The Ising ferromagnet in a field on a two-dimensional net with coordination 2 and 3, from its Lee–Yang zeros

The infinite net has sites A to E in each cell (r₁,r₂). The bonds are A–B, A–C, A–E(0,−1), B–D, C–D, C–E, D–E(1,0) and their translates, where a bare letter means cell 0. Relative to all spins up, each bond of unlike spins has weight u = e^(−2βJ) = 1/4, and each down spin z = e^(−2βh) = 2/3. Bound p = lim (ln Z)/N per site.

Bounds are rounded outwards (lower ones down, upper ones up), and the table's gaps come from the printed numbers.

By Lee and Yang all zeros lie at z = e^(iθ), so p is the mean of g(x) = ½ ln(1/9 + (2/3)x) over x = 2 − 2cos θ in [0, 4], and g's derivatives alternate in sign. The cluster expansion p = Σ bₖzᵏ gives cₖ = ⟨cos kθ⟩ = −k bₖ, and then ⟨x⟩ = 2 − 2c₁, ⟨x²⟩ = 6 − 8c₁ + 2c₂, and so on.

A cell has one site of coordination 2 and four sites of coordination 3, seven bonds, no triangles and one four-ring. Expanding the density of down spins on Weitz's tree of self-avoiding walks gives, per cell of five sites:
5b₁ = u² + 4u³, so c₁ = −1/40
5b₂ = 2u³ + (9/2)u⁴ − 2u⁵ − 7u⁶, so c₂ = −37/2048
5b₃ = 5u⁴ + 6u⁵ − (35/3)u⁶ − 24u⁷ + 7u⁸ + (58/3)u⁹, so c₃ ≈ −0.01275
5b₄ = u³ + 10u⁵ + 7u⁶ − 48u⁷ − (243/4)u⁸ + 66u⁹ + 117u¹⁰ − 29u¹¹ − (129/2)u¹², so c₄ ≈ −0.01888
5b₅ = 3u⁴ + 17u⁶ + 2u⁷ − 161u⁸ − 118u⁹ + (1926/5)u¹⁰ + 444u¹¹ − 374u¹² − 566u¹³ + 130u¹⁴ + (1194/5)u¹⁵, so c₅ ≈ −0.01353
5b₆ = 9u⁵ + 4u⁶ + 14u⁷ − (95/2)u⁸ − (1351/3)u⁹ − 82u¹⁰ + 1718u¹¹ + (2367/2)u¹² − 2787u¹³ − 2867u¹⁴ + (6310/3)u¹⁵ + (5507/2)u¹⁶ − 607u¹⁷ − (2836/3)u¹⁸, so c₆ ≈ −0.01024
The next cₖ are about −0.0105, −0.00897, −0.0102, −0.00856, −0.00733, −0.00708, −0.00687, −0.00715.

For k = 0, 1, …, the moments mₖ = ⟨xᵏ⟩ begin 1, 41/20, 31559/5120, 6736679/327680, then about 71.9546, 258.962. The means of (4 − x)xᵏ begin 39/20, 2085/1024, 268485/65536, then about 10.2802, 28.8569. These means, and the rules and series below, use the unrounded cₖ.

A Gauss, Radau or Lobatto rule replaces the spectrum by a few weighted nodes with the same moments up to order K, fixing none, one or both ends of x's range as nodes. The others are the roots of a polynomial that is orthogonal under the weight which vanishes at those ends. The rule integrates a Hermite interpolant of g, whose remainder has one sign, so rules with a node at 0 give lower bounds and the others upper bounds.
K = 1: Lobatto gives (39/80) g(0) + (41/80) g(4) ≈ −0.536 + 0.262, so p ≥ −0.274.
   Gauss gives g(41/20), so p ≤ 0.196.
K = 2: Radau gives 0.3182 g(0) + 0.6818 g(3.007) ≈ −0.350 + 0.255, so p ≥ −0.095.
   Radau gives 0.65971 g(1.0442) + 0.3403 g(4) ≈ −0.0706 + 0.1738, so p ≤ 0.104.
K = 3: Lobatto gives 0.2345 g(0) + 0.5091 g(2.012) + 0.2564 g(4) ≈ −0.258 + 0.095 + 0.131, so p ≥ −0.032.
   Gauss, from the roots of 5712896x² − 23076784x + 12093875, gives 0.4892 g(0.6189) + 0.5108 g(3.421) ≈ −0.158 + 0.223, so p ≤ 0.065.
K = 4: Radau, from the roots of x² − 5.006x + 5.023, gives 0.18411 g(0) + 0.40445 g(1.389) + 0.41144 g(3.617) ≈ −0.202 + 0.007 + 0.190, so p ≥ −0.005.
   Radau, from the roots of x² − 3.0459x + 1.0796, gives 0.3883 g(0.4095) + 0.4076 g(2.636) + 0.2041 g(4) ≈ −0.1858 + 0.1274 + 0.1043, so p ≤ 0.046.

Gaps are relative to the last row's midpoint, p ≈ 0.0236, and some odd K are skipped.
K | p ≥ | p ≤ | gap/p
5 | 0.008 | 0.037 | 123%
6 | 0.015 | 0.031 | 68%
7 | 0.0186 | 0.0279 | 39%
8 | 0.0207 | 0.0262 | 23%
10 | 0.0225 | 0.0246 | 8.9%
12 | 0.02319 | 0.02393 | 3.1%
14 | 0.02342 | 0.02371 | 1.2%
These rules and 14 exact moments took 0.4 s. Up to K = 4 the lower rules don't beat the trivial p ≥ 0. The cluster expansion begins with about 0.016667 + 0.0040148 + 0.0012597 + 0.00093217 ≈ 0.02287. Over a range of z, until the bounds grow wide, K = 8 gives:
z | p ≥ | p ≤
1/10 | 0.002595 | 0.002596
1/4 | 0.006902 | 0.006904
1/2 | 0.01550 | 0.01592

The magnetization is M = ⟨(5/9)/(1/9 + (2/3)x)⟩. That function's derivatives have the opposite signs, so the K = 14 rules swap sides and give 0.9229 ≤ M ≤ 0.9314. Using only |cₖ| ≤ 1 beyond order 14 would leave a gap of 0.00082 in p, 2.8 times the one in the row K = 14.